Moment hierarchy for the mixed-field Ising antiferromagnet on a modulated square-octagon lattice, J = (0.6, 1, 0.8), g = 0.6, h = 0.8

Spins 1/2 with Pauli matrices X, Y, Z sit on an infinite square-octagon lattice with a periodic pattern of couplings. Its 2D cell has four sites (A1, A2, B1, B2), and A2(0,−1) is A2 shifted by (0,−1) cells. Each cell's six bonds form three symmetry classes:
class 1, J₁ = 0.6: A1–A2(0,−1) (making dimers)
class 2, J₂ = 1: A1–B1, A1–B2, A2–B1, A2–B2 (making squares)
class 3, J₃ = 0.8: B1–B2(−1,0) (making dimers)
H = Σ J ZᵢZⱼ − h Σ Xᵢ − g Σ Zᵢ counts each bond once, with g = 0.6 and h = 0.8. Bound the ground-state energy per site, e.

Bounds and proved ranges are rounded outwards (lower ends down, upper ends up). Gaps and percentages come from the printed numbers.

Let z₁, z₂, z₃ be the means of ⟨ZZ⟩ over each class, x(A), x(B) those of ⟨X⟩ over each letter's sites and m(A), m(B) those of ⟨Z⟩ over each letter's sites. Then e = 0.15 z₁ + z₂ + 0.2 z₃ − 0.4 x(A) − 0.4 x(B) − 0.3 m(A) − 0.3 m(B). Squares give a first bound. Products are symmetrized, so that anticommuting strings cancel, and a string outside H is bounded by ±1.
Call A1 site 0 and A2(0,−1), B1, B2 sites 1 to 3, with T₁ = Z₀Z₁, T₂ = Z₀Z₂+Z₀Z₃, T₃ = X₀ and T₄ = Z₀. For V = −1.97 − 0.38 T₁ − 0.65 T₂ + T₃ + 0.42 T₄,
  0 ≤ V² = 3.8809 + 1.4972 T₁ + 2.561 T₂ − 3.94 T₃ − 1.6548 T₄ + 0.1444 T₁² + 0.494 T₁T₂ − 0.76 T₁T₃ − 0.3192 T₁T₄ + 0.4225 T₂² − 1.3 T₂T₃ − 0.546 T₂T₄ + T₃² + 0.84 T₃T₄ + 0.1764 T₄².
On average T₁ = z₁, T₂ = 2z₂, T₃ = x(A), T₄ = m(A), T₁² = 1, T₁T₂ ≤ 2, T₁T₃ = 0, T₁T₄ = m(A), T₂² ≤ 4, T₂T₃ = 0, T₂T₄ = 2m(B), T₃² = 1, T₃T₄ = 0 and T₄² = 1, so 1.4972 z₁ + 5.122 z₂ − 3.94 x(A) − 1.974 m(A) − 1.092 m(B) ≥ −7.8797.
Call B1 site 0 and A1, A2, B2(−1,0) sites 1 to 3, with T₁ = Z₀Z₁+Z₀Z₂, T₂ = Z₀Z₃, T₃ = X₀ and T₄ = Z₀. For V = −1.96 − 0.58 T₁ − 0.52 T₂ + T₃ + 0.39 T₄,
  0 ≤ V² = 3.8416 + 2.2736 T₁ + 2.0384 T₂ − 3.92 T₃ − 1.5288 T₄ + 0.3364 T₁² + 0.6032 T₁T₂ − 1.16 T₁T₃ − 0.4524 T₁T₄ + 0.2704 T₂² − 1.04 T₂T₃ − 0.4056 T₂T₄ + T₃² + 0.78 T₃T₄ + 0.1521 T₄².
On average T₁ = 2z₂, T₂ = z₃, T₃ = x(B), T₄ = m(B), T₁² ≤ 4, T₁T₂ ≤ 2, T₁T₃ = 0, T₁T₄ = 2m(A), T₂² = 1, T₂T₃ = 0, T₂T₄ = m(B), T₃² = 1, T₃T₄ = 0 and T₄² = 1, so 4.5472 z₂ + 2.0384 z₃ − 3.92 x(B) − 0.9048 m(A) − 1.9344 m(B) ≥ −7.8161.
Multiplying by 0.1015 and 0.09812 and adding gives e ≥ −1.56671 + R, with the remainder R = −0.00197 z₁ + 0.03395 z₂ − 0.000008 z₃ − 0.00009 x(A) − 0.01537 x(B) − 0.01087 m(A) + 0.00065 m(B) (rounded away from zero). Since z₁ ≤ 1, z₂ ≥ −1, z₃ ≤ 1, x(A) ≤ 1, x(B) ≤ 1, m(A) ≤ 1 and m(B) ≥ −1, R ≥ −0.06291. So e ≥ −1.6297.

Any state bounds e from above. These repeat a unit along the given cell vectors, perhaps with commuting or disjoint gates on top, so that interval arithmetic can evaluate them on the infinite lattice.
optimized unit | repeated by | e ≤
eight unentangled spins | (1,1) (1,−1) | −1.4743
eight spins with 12 commuting gates exp(−iθSᶻSᶻ), one a bond, in local axes | (1,1) (1,−1) | −1.4758
one 16-site cluster | (2,0) (0,2) | −1.4757
one 8-site cluster joined by two 4-site gates | (1,1) (1,−1) | −1.4759

The matrix ⟨P†Q⟩ over any list of operators is positive semidefinite in every state. A ground state averaged over symmetries keeps its energy, so entries can be equated under translations and 4 point operations, and many vanish or coincide by spin symmetries and time reversal. Optimizing over the remaining entries, or moments, is a semidefinite program, whose dual certificate is verified in interval arithmetic. Lists are centred on A1 and B1, with 1 included, and reach is the sum of an operator's sites' distances from the centre, in bonds. For example, with A1, A2(0,−1), B1, B2 as sites 0 to 3, the matrix's real part includes
P \ Q | Z₀ | Z₁ | Z₂ | Z₃ | iY₀
Z₀ | 1 | z₁ | z₂ | z₂ | x(A)
Z₁ | z₁ | 1 | ⟨Z₁Z₂⟩ | ⟨Z₁Z₂⟩ | 0
Z₂ | z₂ | ⟨Z₁Z₂⟩ | 1 | ⟨Z₂Z₃⟩ | 0
Z₃ | z₂ | ⟨Z₁Z₂⟩ | ⟨Z₂Z₃⟩ | 1 | 0
iY₀ | x(A) | 0 | 0 | 0 | 1

rung | operators added (how many at each centre) | moments | e ≥ | relative gap to −1.4759 | seconds
1 | X, Y, Z to reach 1 (12+12); H's own bond strings to reach 1 (3+3) | 45 | −1.5147 | 2.6% | <0.1
2 | X, Y, Z to reach 2 (27+27); H's own bond strings to reach 3 (9+9) | 182 | −1.4977 | 1.5% | <0.1
3 | other Pauli strings on bonds to reach 1 (24+24) | 384 | −1.4811 | 0.35% | 0.2
4 | products of spins two steps apart to reach 2 (72+72) | 1085 | −1.4781 | 0.15% | 0.9
5 | three-spin products to reach 2 (81+81) | 1169 | −1.4772 | 0.088% | 2
6 | X, Y, Z to reach 3 (51+51); other Pauli strings on bonds to reach 3 (72+72) | 4124 | −1.4766 | 0.047% | 21
Three-spin products live on connected triples.

Starting from rung 5's −1.4772, each group of operators is either dropped or extended by one shell, and the extensions' gains were used to choose rung 6:
operators | e ≥ if dropped | next reach (how many) | moments | e ≥ if extended
X, Y, Z | −1.4773 | 3 (51+51) | 2828 | −1.4770
H's own bond strings | −1.4778 | 5 (18+18) | 1846 | −1.4772
other Pauli strings on bonds | −1.4773 | 3 (72+72) | 3063 | −1.4768
products of spins two steps apart | −1.4781 | not run | – | –
three-spin products | −1.4781 | not run | – | –
Of the extensions that were run, that of other Pauli strings on bonds gains most, 0.0004 or 31% of that rung's gap. Adding other Pauli strings on bonds gained 0.0166 at first, but only 0.0001 of that is lost by dropping them now.

Rung 6 raises the −1.6297 worked out above to −1.4766, with a separate certificate that isn't printed. So −1.4766 ≤ e ≤ −1.4759. Diagonalizing 16 sites with periods (2,0) (0,2) gives an uncertified −1.4759. Minimizing and maximizing a mean under rung 5 and e ≤ −1.4759 bounds it too.
symmetry-averaged mean | rung 6, uncertified | best trial state | proved range
z₁ | −0.885 | −0.887 | −0.913 to −0.848
z₂ | −0.894 | −0.896 | −0.914 to −0.868
z₃ | −0.900 | −0.902 | not run
x(A) | 0.332 | 0.328 | not run
x(B) | 0.311 | 0.307 | not run
m(A) | 0.023 | 0.023 | not run
m(B) | 0.018 | 0.018 | 0.004 to 0.035
ZZ on A1–A2 (2 steps) | 0.885 | not run | 0.848 to 0.913
ZZ on A1–B1(1,0) (2 steps) | 0.891 | not run | 0.864 to 0.912
ZZ on A1–A1(1,0) (3 steps) | −0.883 | not run | −0.913 to −0.844
ZZ on A1–A1(0,1) (3 steps) | −0.883 | not run | not run
ZZ on A1–A2(1,−1) (4 steps) | 0.884 | not run | not run

At other values of g, rung 5 and a state with commuting gates, its repeating unit and angles chosen afresh for each row, give these bounds, beside some of the rung's uncertified means:
g | e ≥ | e ≤ | relative gap | m(A) | m(B) | ZZ on A1–A2
0 | −1.4712 | −1.4700 | 0.082% | 0.00 | 0.00 | 0.90
0.2 | −1.4719 | −1.4706 | 0.088% | 0.01 | 0.01 | 0.90
0.4 | −1.4738 | −1.4725 | 0.088% | 0.01 | 0.01 | 0.89
0.8 | −1.4823 | −1.4806 | 0.11% | 0.03 | 0.03 | 0.87
1 | −1.4894 | −1.4874 | 0.13% | 0.05 | 0.04 | 0.85
1.4 | −1.5124 | −1.5091 | 0.22% | 0.09 | 0.07 | 0.79